Sturmian bounds for H₈⁷⁺ as a piece of the face-centred cubic lattice

Nuclei 1–8, each of charge 1, are fixed at (0,0,0), (0,1,1), (0,2,0), (0,2,2), (1,1,0), (1,1,2), (2,1,1) and (2,2,2), in units of 1/√2. An electron in ℝ³, at distances r₁, …, r₈ from them, has H = −½Δ − 1/r₁ − … − 1/r₈ in atomic units. We enclose its ground energy E.

Bounds are rounded outwards (lower ones down, upper ones up), and the ratios Mv/v up for E's lower bound and down for its upper one. Gaps and percentages of −E come from the printed bounds.

The point group is C₁, and no two sites are equivalent. The table gives the distances Rᵢⱼ, the potential of the other charges Zⱼ, and ⟨H⟩ (rounded up) in each nucleus's own 1s orbital. Distances, overlaps and matrices are shown rounded, but used unrounded.
site | to 1 | to 2 | to 3 | to 4 | to 5 | to 6 | to 7 | to 8 | Σ Zⱼ/Rᵢⱼ | 1s energy
1 | 0 | 1 | 1.41 | 2 | 1 | 1.73 | 1.73 | 2.45 | 4.77 | −4.49
2 | 1 | 0 | 1 | 1 | 1 | 1 | 1.41 | 1.73 | 6.28 | −5.28
3 | 1.41 | 1 | 0 | 1.41 | 1 | 1.73 | 1.73 | 2 | 5.07 | −4.69
4 | 2 | 1 | 1.41 | 0 | 1.73 | 1 | 1.73 | 1.41 | 5.07 | −4.69
5 | 1 | 1 | 1 | 1.73 | 0 | 1.41 | 1 | 1.73 | 5.86 | −5.07
6 | 1.73 | 1 | 1.73 | 1 | 1.41 | 0 | 1 | 1 | 5.86 | −5.07
7 | 1.73 | 1.41 | 1.73 | 1.73 | 1 | 1 | 0 | 1 | 5.44 | −4.87
8 | 2.45 | 1.73 | 2 | 1.41 | 1.73 | 1 | 1 | 0 | 4.77 | −4.49
Site 2 gives E ≤ −5.28, and merging all 8 units of charge gives E ≥ −32.

In the inner product of −½Δ + k²/2, k/rᵢ = Σₙ Pᵢₙ/n, where Pᵢₙ projects on the n² Sturmians of shell n about site i (hydrogen orbitals, all with exponent k). So H ≥ −k²/2 exactly when K = Σ ZᵢPᵢₙ/n is at most k (Birman–Schwinger). Past shell N, replacing 1/n by 1/(N+1) raises K and gives a lower bound on E, while replacing it by 0 gives an upper bound. As Σₙ Pᵢₙ = 1, either leaves a finite matrix.

For N = 1, K ≤ 4 + ½Σ ZᵢPᵢ₁, and that sum's nonzero eigenvalues are those of Mᵢⱼ = S(Rᵢⱼ)Zⱼ, with the overlap S(R) = (1+kR)e^(−kR). For a positive v, the top one lies between the least and greatest (Mv)ᵢ/vᵢ (Collatz–Wielandt). At k = 4.7, S(1) = 0.052, S(1.41) = 0.0099, S(1.73) = 0.0027, S(2) = 0.00086 and the rest are under 0.0005. Here are M and a v:
M | 1 | 2 | 3 | 4 | 5 | 6 | 7 | 8 | v | Mv/v
1 | 1 | 0.052 | 0.010 | 0.001 | 0.052 | 0.003 | 0.003 | <0.001 | 1 | 1.120
2 | 0.052 | 1 | 0.052 | 0.052 | 0.052 | 0.052 | 0.010 | 0.003 | 1 | 1.272
3 | 0.010 | 0.052 | 1 | 0.010 | 0.052 | 0.003 | 0.003 | 0.001 | 1 | 1.130
4 | 0.001 | 0.052 | 0.010 | 1 | 0.003 | 0.052 | 0.003 | 0.010 | 1 | 1.130
5 | 0.052 | 0.052 | 0.052 | 0.003 | 1 | 0.010 | 0.052 | 0.003 | 1 | 1.223
6 | 0.003 | 0.052 | 0.003 | 0.052 | 0.010 | 1 | 0.052 | 0.052 | 1 | 1.223
7 | 0.003 | 0.010 | 0.003 | 0.003 | 0.052 | 0.052 | 1 | 0.052 | 1 | 1.174
8 | <0.001 | 0.003 | 0.001 | 0.010 | 0.003 | 0.052 | 0.052 | 1 | 1 | 1.120
So K ≤ 4 + 1.272/2 ≤ 4.7, and E ≥ −11.045.
For the upper bound, K ≥ Σ ZᵢPᵢ₁. At k = 2.35, S(1) = 0.319, S(1.41) = 0.156, S(1.73) = 0.087, S(2) = 0.052 and S(2.45) = 0.021. Here are M and a v:
M | 1 | 2 | 3 | 4 | 5 | 6 | 7 | 8 | v | Mv/v
1 | 1 | 0.319 | 0.156 | 0.052 | 0.319 | 0.087 | 0.087 | 0.021 | 6 | 2.520
2 | 0.319 | 1 | 0.319 | 0.319 | 0.319 | 0.319 | 0.156 | 0.087 | 10 | 2.390
3 | 0.156 | 0.319 | 1 | 0.156 | 0.319 | 0.087 | 0.087 | 0.052 | 7 | 2.411
4 | 0.052 | 0.319 | 0.156 | 1 | 0.087 | 0.319 | 0.087 | 0.156 | 7 | 2.411
5 | 0.319 | 0.319 | 0.319 | 0.087 | 1 | 0.156 | 0.319 | 0.087 | 9 | 2.381
6 | 0.087 | 0.319 | 0.087 | 0.319 | 0.156 | 1 | 0.319 | 0.319 | 9 | 2.381
7 | 0.087 | 0.156 | 0.087 | 0.087 | 0.319 | 0.319 | 1 | 0.319 | 8 | 2.369
8 | 0.021 | 0.087 | 0.052 | 0.156 | 0.087 | 0.319 | 0.319 | 1 | 6 | 2.442
So K reaches 2.369 ≥ 2.35, and E ≤ −2.76125.

More shells, with k tuned, give these bounds in interval arithmetic.
N | functions | tail 8/(N+1) | lower | upper | gap/(−E) | time
1 | 8 | 4 | −10.6 | −2.8 | 116% | 70 ms
2 | 40 | 8/3 | −7.31 | −4.71 | 39% | 50 ms
3 | 112 | 2 | −6.84 | −6.04 | 12% | 70 ms
4 | 240 | 8/5 | −6.77 | −6.58 | 2.8% | 0.1 s
6 | 728 | 8/7 | −6.744 | −6.717 | 0.40% | 0.6 s
8 | 1632 | 8/9 | −6.740 | −6.727 | 0.19% | 5.3 s
From N = 4 to 8 the gap falls like N^−3.9. The upper bound passes site 2's −5.28 by N = 3. An uncertified Ritz calculation in 380 Gaussians gives −6.735.

A cut only misprices the weight beyond it. Here, uncertified, are the N = 8 trial state's weights ⟨Pᵢₙ⟩ in percent, the Gaussians' ⟨1/rᵢ⟩ = −∂E/∂Zᵢ, and the same derivative of the N = 2 lower bound.
site | n=1 | 2 | 3 | 4 | 5 | n>5 | ⟨1/rᵢ⟩ | at N=2
1 | 5.9 | 22.3 | 37.7 | 25.2 | 6.4 | 2.5 | 0.844 | 1.14
2 | 32.0 | 43.4 | 20.3 | 3.0 | 0.7 | 0.6 | 1.38 | 1.64
3 | 9.1 | 28.9 | 38.8 | 18.5 | 2.9 | 1.8 | 0.943 | 1.20
4 | 8.8 | 28.0 | 38.5 | 19.7 | 3.3 | 1.7 | 0.931 | 1.18
5 | 20.8 | 39.2 | 29.7 | 8.2 | 1.2 | 0.9 | 1.19 | 1.45
6 | 20.2 | 38.3 | 29.9 | 9.3 | 1.4 | 0.9 | 1.17 | 1.42
7 | 12.6 | 31.9 | 36.1 | 15.9 | 2.2 | 1.3 | 1.02 | 1.26
8 | 4.6 | 18.2 | 33.8 | 28.4 | 10.7 | 4.3 | 0.783 | 1.08
So ⟨−½Δ⟩ ≈ −6.735 + 0.844 + 1.38 + 0.943 + 0.931 + 1.19 + 1.17 + 1.02 + 0.783 ≈ 1.5. Cutting only some sites from 6 shells to 2 drops the lower bound from −6.744 to −6.863 for {8} (1.8% of −E), −6.833 for {1} (1.3%), −6.807 for {4} (0.94%), −6.804 for {3} (0.89%), −6.793 for {7} (0.73%), −6.775 for {6} (0.46%), −6.772 for {5} (0.42%) and −6.758 for {2} (0.21%).

Multiplying every length by t, at N = 6, with the nuclear repulsion U ≥ 21.56/t:
t | E | gap/(−E) | E + U at least
0.25 | [−16.903, −16.888] | 0.089% | 69.3
0.5 | [−11.143, −11.125] | 0.16% | 31.9
0.75 | [−8.378, −8.356] | 0.26% | 20.3
1 | [−6.744, −6.717] | 0.40% | 14.8
1.25 | [−5.662, −5.628] | 0.60% | 11.5
1.5 | [−4.891, −4.848] | 0.89% | 9.48
2 | [−3.865, −3.793] | 1.9% | 6.91
E rises with t (Lieb–Simon), so each row's lower bound holds out to the next, starting from −32 at t = 0. That keeps E + U above hydrogen's −0.5 for all t ≤ 2.